Testing ten moments of four fermion modes

The c are fermion operators, and n = c†c. Does any state have these means?
  (a) ⟨n₂⟩ = 0.95, ⟨n₃⟩ = 0.9, ⟨n₄⟩ = 0.35, ⟨n₁n₄⟩ = 0.15, ⟨n₂n₃⟩ = 0.7, ⟨n₂n₄⟩ = 0.05, ⟨c†₂c₃⟩ = −0.15, ⟨n₂c†₁c₄⟩ = 0.2, ⟨n₄c†₂c₃⟩ = 0.05, ⟨c†₁c†₃c₄c₂⟩ = −0.15
  (b) ⟨n₂⟩ = 0.1, ⟨n₃⟩ = 0.9, ⟨n₄⟩ = 0.3, ⟨n₁n₄⟩ = 0.2, ⟨n₂n₃⟩ = 0.1, ⟨n₂n₄⟩ = 0.1, ⟨c†₂c₃⟩ = 0.2, ⟨n₂c†₁c₄⟩ = 0, ⟨n₄c†₂c₃⟩ = 0, ⟨c†₁c†₃c₄c₂⟩ = −0.2
  (c) ⟨n₂⟩ = 0.5, ⟨n₃⟩ = 0.3, ⟨n₄⟩ = 0.5, ⟨n₁n₄⟩ = 0.1, ⟨n₂n₃⟩ = 0.1, ⟨n₂n₄⟩ = 0.4, ⟨c†₂c₃⟩ = −0.2, ⟨n₂c†₁c₄⟩ = 0, ⟨n₄c†₂c₃⟩ = 0, ⟨c†₁c†₃c₄c₂⟩ = 0.2
  (d) ⟨n₂⟩ = 0.8, ⟨n₃⟩ = 0.3, ⟨n₄⟩ = 0.5, ⟨n₁n₄⟩ = 0, ⟨n₂n₃⟩ = 0.1, ⟨n₂n₄⟩ = 0.5, ⟨c†₂c₃⟩ = 0, ⟨n₂c†₁c₄⟩ = −0.1, ⟨n₄c†₂c₃⟩ = −0.2, ⟨c†₁c†₃c₄c₂⟩ = −0.1

(a) For A = x₁·c†₁c₄ + x₂·n₂ + x₃·c†₂c₃ + x₄·n₄ with real x, every state has ⟨A†A⟩ = xᵀMx ≥ 0 (the G condition). Here Mᵢⱼ is the real part of ⟨Oᵢ†Oⱼ⟩, for the operators O in A. The given means are real, so the adjoint of each operator has the same mean:
  M₁₁ = ⟨n₄⟩ − ⟨n₁n₄⟩; M₁₂ = ⟨n₂c†₁c₄⟩; M₁₃ = −⟨c†₁c†₃c₄c₂⟩; M₁₄ = 0
  M₂₂ = ⟨n₂⟩; M₂₃ = ⟨c†₂c₃⟩; M₂₄ = ⟨n₂n₄⟩
  M₃₃ = ⟨n₃⟩ − ⟨n₂n₃⟩; M₃₄ = ⟨n₄c†₂c₃⟩
  M₄₄ = ⟨n₄⟩
With the given numbers, M = [[0.2, 0.2, 0.15, 0], [0.2, 0.95, −0.15, 0.05], [0.15, −0.15, 0.2, 0.05], [0, 0.05, 0.05, 0.35]]. No principal 2 × 2 minor is negative. Completing squares,
  20xᵀMx = (1/4)(4x₁ + 4x₂ + 3x₃)² + (1/28)(−24x₂ + 7x₃ + 4x₄)² + (1/315)(31x₂ + 45x₄)² − (388/45)x₂².

The squared forms are independent, so a negative coefficient makes xᵀMx negative for some x, and no state has these means. For example, A = −n₂ + 2c†₁c₄ − 2c†₂c₃ demands ⟨n₂⟩ + 4⟨n₃⟩ + 4⟨n₄⟩ + 4⟨c†₂c₃⟩ − 4⟨n₁n₄⟩ − 4⟨n₂n₃⟩ − 4⟨n₂c†₁c₄⟩ + 8⟨c†₁c†₃c₄c₂⟩ ≥ 0, but 0.95 + 4·0.9 + 4·0.35 + 4·(−0.15) − 4·0.15 − 4·0.7 − 4·0.2 + 8·(−0.15) = −0.05.

(b) With the given numbers, M = [[0.1, 0, 0.2, 0], [0, 0.1, 0.2, 0.1], [0.2, 0.2, 0.8, 0], [0, 0.1, 0, 0.3]]. Completing squares,
  10xᵀMx = (x₁ + 2x₃)² + (x₂ + 2x₃)² + (1/3)(x₂ + 3x₄)² − (1/3)x₂².

No state has these means: A = 2n₂ − n₄ + 2c†₁c₄ − c†₂c₃ demands 4⟨n₂⟩ + ⟨n₃⟩ + 5⟨n₄⟩ − 4⟨c†₂c₃⟩ − 4⟨n₁n₄⟩ − ⟨n₂n₃⟩ − 4⟨n₂n₄⟩ + 8⟨n₂c†₁c₄⟩ + 2⟨n₄c†₂c₃⟩ + 4⟨c†₁c†₃c₄c₂⟩ ≥ 0, but 4·0.1 + 0.9 + 5·0.3 − 4·0.2 − 4·0.2 − 0.1 − 4·0.1 + 4·(−0.2) = −0.1.

(c) With the given numbers, M = [[0.4, 0, −0.2, 0], [0, 0.5, −0.2, 0.4], [−0.2, −0.2, 0.2, 0], [0, 0.4, 0, 0.5]]. Completing squares,
  10xᵀMx = (2x₁ − x₃)² + (−2x₂ + x₃)² + (x₂ + 4x₄)² − 11x₄².

No state has these means: A = n₂ − n₄ + c†₁c₄ + 2c†₂c₃ demands ⟨n₂⟩ + 4⟨n₃⟩ + 2⟨n₄⟩ + 4⟨c†₂c₃⟩ − ⟨n₁n₄⟩ − 4⟨n₂n₃⟩ − 2⟨n₂n₄⟩ + 2⟨n₂c†₁c₄⟩ − 4⟨n₄c†₂c₃⟩ − 4⟨c†₁c†₃c₄c₂⟩ ≥ 0, but 0.5 + 4·0.3 + 2·0.5 + 4·(−0.2) − 0.1 − 4·0.1 − 2·0.4 − 4·0.2 = −0.2.

(d) With the given numbers, M = [[0.5, −0.1, 0.1, 0], [−0.1, 0.8, 0, 0.5], [0.1, 0, 0.2, −0.2], [0, 0.5, −0.2, 0.5]]. Completing squares,
  10xᵀMx = (1/2)(x₁ + 2x₃ − 2x₄)² + (1/3)(x₁ + 5x₂ + 3x₄)² + (1/150)(25x₁ − 16x₂)² − (51/25)x₂².

No state has these means: A = n₂ − 2n₄ + c†₁c₄ − 2c†₂c₃ demands ⟨n₂⟩ + 4⟨n₃⟩ + 5⟨n₄⟩ − 4⟨c†₂c₃⟩ − ⟨n₁n₄⟩ − 4⟨n₂n₃⟩ − 4⟨n₂n₄⟩ + 2⟨n₂c†₁c₄⟩ + 8⟨n₄c†₂c₃⟩ + 4⟨c†₁c†₃c₄c₂⟩ ≥ 0, but 0.8 + 4·0.3 + 5·0.5 − 4·0.1 − 4·0.5 + 2·(−0.1) + 8·(−0.2) + 4·(−0.1) = −0.1.